Closed walks for free fermions on an infinite decorated chain of three sites per cell

Each site has one fermion mode, and the number of particles is free. H is the sum of h over all shifts of the site numbers by multiples of 3. Enclose the ground-state energy per cell, e₀, for
  (a) h = (−c₁†c₃ − c₁†c₅ − c₂†c₃ − c₃†c₄ + h.c.) + c₁†c₁ + c₂†c₂
  (b) h = (−c₁†c₃ − 2c₁†c₅ − 2c₂†c₃ − c₃†c₄ + h.c.) + c₁†c₁ − c₂†c₂ + c₃†c₃
  (c) h = (−c₁†c₃ + c₁†c₅ − c₂†c₃ − c₃†c₄ + h.c.)
  (d) h = (−3c₁†c₃ − 2c₁†c₅ − 3c₂†c₃ − 2c₃†c₄ + h.c.) + 2c₁†c₁ + c₂†c₂ + 2c₃†c₃

Bounds, including intermediate ones, are rounded outwards (lower ones down, upper ones up). Percentages come from the rounded numbers as printed.

(a) Let T be the one-particle matrix, with traces per cell. Filling its negative levels gives e₀ = (tr T − S)/2, with S = tr |T|. S is bounded through the traces of powers of T, which are sums over closed walks. Here tr T = 2. Applied to each site's unit vector, T, T² and T³ give the nonzero amplitudes (with × marking repeats)
  site 1: {−1 ×3, 1}, {−2, −1 ×2, 1 ×5, 4}, {−7, −6 ×2, −1 ×4, 1 ×4, 2, 8}
  site 2: {−1 ×2, 1}, {−2, −1, 1 ×4, 3}, {−7, −5, −1 ×6, 1 ×2, 2 ×2, 6}
  site 3: {−1 ×3}, {−1 ×3, 1 ×5, 3}, {−6 ×2, −5, −1 ×4, 1 ×2, 2, 3}
Their squared norms add up to tr T² = 4 + 3 + 3 = 10, tr T⁴ = 27 + 18 + 17 = 62 and tr T⁶ = 197 + 126 + 116 = 439. By Hölder's inequality, √((tr T²)³/tr T⁴) ≤ S ≤ √(n tr T²) for n sites. That is √(10³/62) ≤ S ≤ √(3·10), or 4.0160 ≤ S ≤ 5.4773.

By the rows' sums of absolute values, every level has a size x between 0 and 4. Sum over the levels a polynomial that is nonnegative there, and whose only odd power is x:
  (2x − 3)²(4 − x)(x + 7) = −4x⁴ + 139x² − 363x + 252, so S ≤ (−4·62 + 139·10 + 252·3)/363 = 1898/363 ≤ 5.2287
  (2x² − 7x + 5)²(4x² + 28x + 59) = 16x⁶ − 272x⁴ + 2211x² − 3430x + 1475, so S ≤ (16·439 − 272·62 + 2211·10 + 1475·3)/3430 = 477/98 ≤ 4.8674
  x(2x − 5)²(4 − x)(36x² + 324x + 845) = −144x⁶ + 4504x⁴ − 56325x² + 84500x, so S ≥ (144·439 − 4504·62 + 56325·10)/84500 ≥ 4.1090
Finally, e₀ = (2 − S)/2.

Hence −1.4337 ≤ e₀ ≤ −1.0545, a gap of 18% of the upper bound's depth below the spectrum's mean (at 1). A grid of wavevectors gives −1.321 (uncertified).

(b) Here tr T = 1. Applied to each site's unit vector, T, T² and T³ give the nonzero amplitudes
  site 1 (and 3, in another order): {−2, −1 ×2, 1}, {−2 ×2, 1 ×2, 2 ×2, 4, 7}, {−22, −14 ×2, −4 ×2, −2, −1 ×3, 2, 3, 11}
  site 2: {−2 ×2, −1}, {2 ×4, 9}, {−22 ×2, −9, −4 ×4, −2 ×2, 2 ×2}
So tr T² = 2·7 + 9 = 23, tr T⁴ = 2·83 + 97 = 263 and tr T⁶ = 2·1049 + 1129 = 3227. By Hölder's inequality, √(23³/263) ≤ S ≤ √(3·23), or 6.8016 ≤ S ≤ 8.3067.

Now x ≤ 5:
  (2x − 5)²(5 − x)(x + 10) = −4x⁴ + 275x² − 1125x + 1250, so S ≤ (−4·263 + 275·23 + 1250·3)/1125 = 9023/1125 ≤ 8.0205
  (x² − 5x + 5)²(x² + 10x + 30) = x⁶ − 35x⁴ + 575x² − 1250x + 750, so S ≤ (3227 − 35·263 + 575·23 + 750·3)/1250 = 7.5976
Finally, e₀ = (1 − S)/2.

Hence −3.2988 ≤ e₀ ≤ −2.9008, a gap of 12% of the upper bound's depth below the spectrum's mean (at 1/2). A grid of wavevectors gives −3.143.

(c) Here tr T = 0. Applied to each site's unit vector, T, T² and T³ give the nonzero amplitudes
  site 1: {−1 ×2, 1}, {−1, 1 ×4, 3}, {−5 ×2, −1 ×2, 1 ×6, 4}
  site 2: {−1, 1}, {−1 ×2, 1 ×2, 2}, {−4, −1 ×2, 1 ×6, 4}
  site 3: {−1 ×3}, {−1 ×3, 1 ×2, 3}, {−5 ×2, −4, −1 ×4, 1 ×4}
So tr T² = 3 + 2 + 3 = 8, tr T⁴ = 14 + 8 + 14 = 36 and tr T⁶ = 74 + 40 + 74 = 188. By Hölder's inequality, √(8³/36) ≤ S ≤ √(3·8), or 3.7712 ≤ S ≤ 4.8990.

Now x ≤ 3:
  (2x − 3)²(3 − x)(x + 6) = −4x⁴ + 99x² − 243x + 162, so S ≤ (−4·36 + 99·8 + 162·3)/243 = 14/3 ≤ 4.6667
  (2x² − 7x + 5)²(4x² + 28x + 59) = 16x⁶ − 272x⁴ + 2211x² − 3430x + 1475, so S ≤ (16·188 − 272·36 + 2211·8 + 1475·3)/3430 ≤ 4.4691
  x(x − 2)²(3 − x)(7x² + 49x + 100) = −7x⁶ + 131x⁴ − 1012x² + 1200x, so S ≥ (7·188 − 131·36 + 1012·8)/1200 = 587/150 ≥ 3.9133
Finally, e₀ = −S/2.

Hence −2.2346 ≤ e₀ ≤ −1.9566, a gap of 14% of the upper bound's depth below the spectrum's mean (at 0). A grid of wavevectors gives −2.137.

(d) Here tr T = 5. Applied to each site's unit vector, T, T² and T³ give the nonzero amplitudes
  site 1: {−3, −2 ×2, 2}, {−12, −8, −6, 6 ×4, 9, 21}, {−126, −94, −66, −12 ×4, 12, 18 ×2, 30, 33, 106}
  site 2: {−3, −2, 1}, {−9, −6, 4, 6 ×2, 9, 14}, {−99, −66, −18 ×3, −12 ×3, 12, 20, 30, 33, 53}
  site 3: {−3 ×2, −2, 2}, {−12, −9, −8, 4, 6 ×4, 26}, {−126, −99, −94, −18, −12 ×3, 12 ×2, 18 ×2, 20, 131}
So tr T² = 21 + 14 + 26 = 61, tr T⁴ = 910 + 482 + 1125 = 2517 and tr T⁶ = 43661 + 20903 + 53766 = 118330. By Hölder's inequality, √(61³/2517) ≤ S ≤ √(3·61), or 9.4962 ≤ S ≤ 13.5278.

Now x ≤ 10:
  (x − 4)²(10 − x)(x + 18) = −x⁴ + 228x² − 1568x + 2880, so S ≤ (−2517 + 228·61 + 2880·3)/1568 ≤ 12.7749
  (x² − 9x + 15)²(x² + 18x + 96) = x⁶ − 117x⁴ + 6021x² − 21870x + 21600, so S ≤ (118330 − 117·2517 + 6021·61 + 21600·3)/21870 ≤ 11.7020
Finally, e₀ = (5 − S)/2.

Hence −3.3510 ≤ e₀ ≤ −2.2481, a gap of 23% of the upper bound's depth below the spectrum's mean (at 5/2). A grid of wavevectors gives −3.066.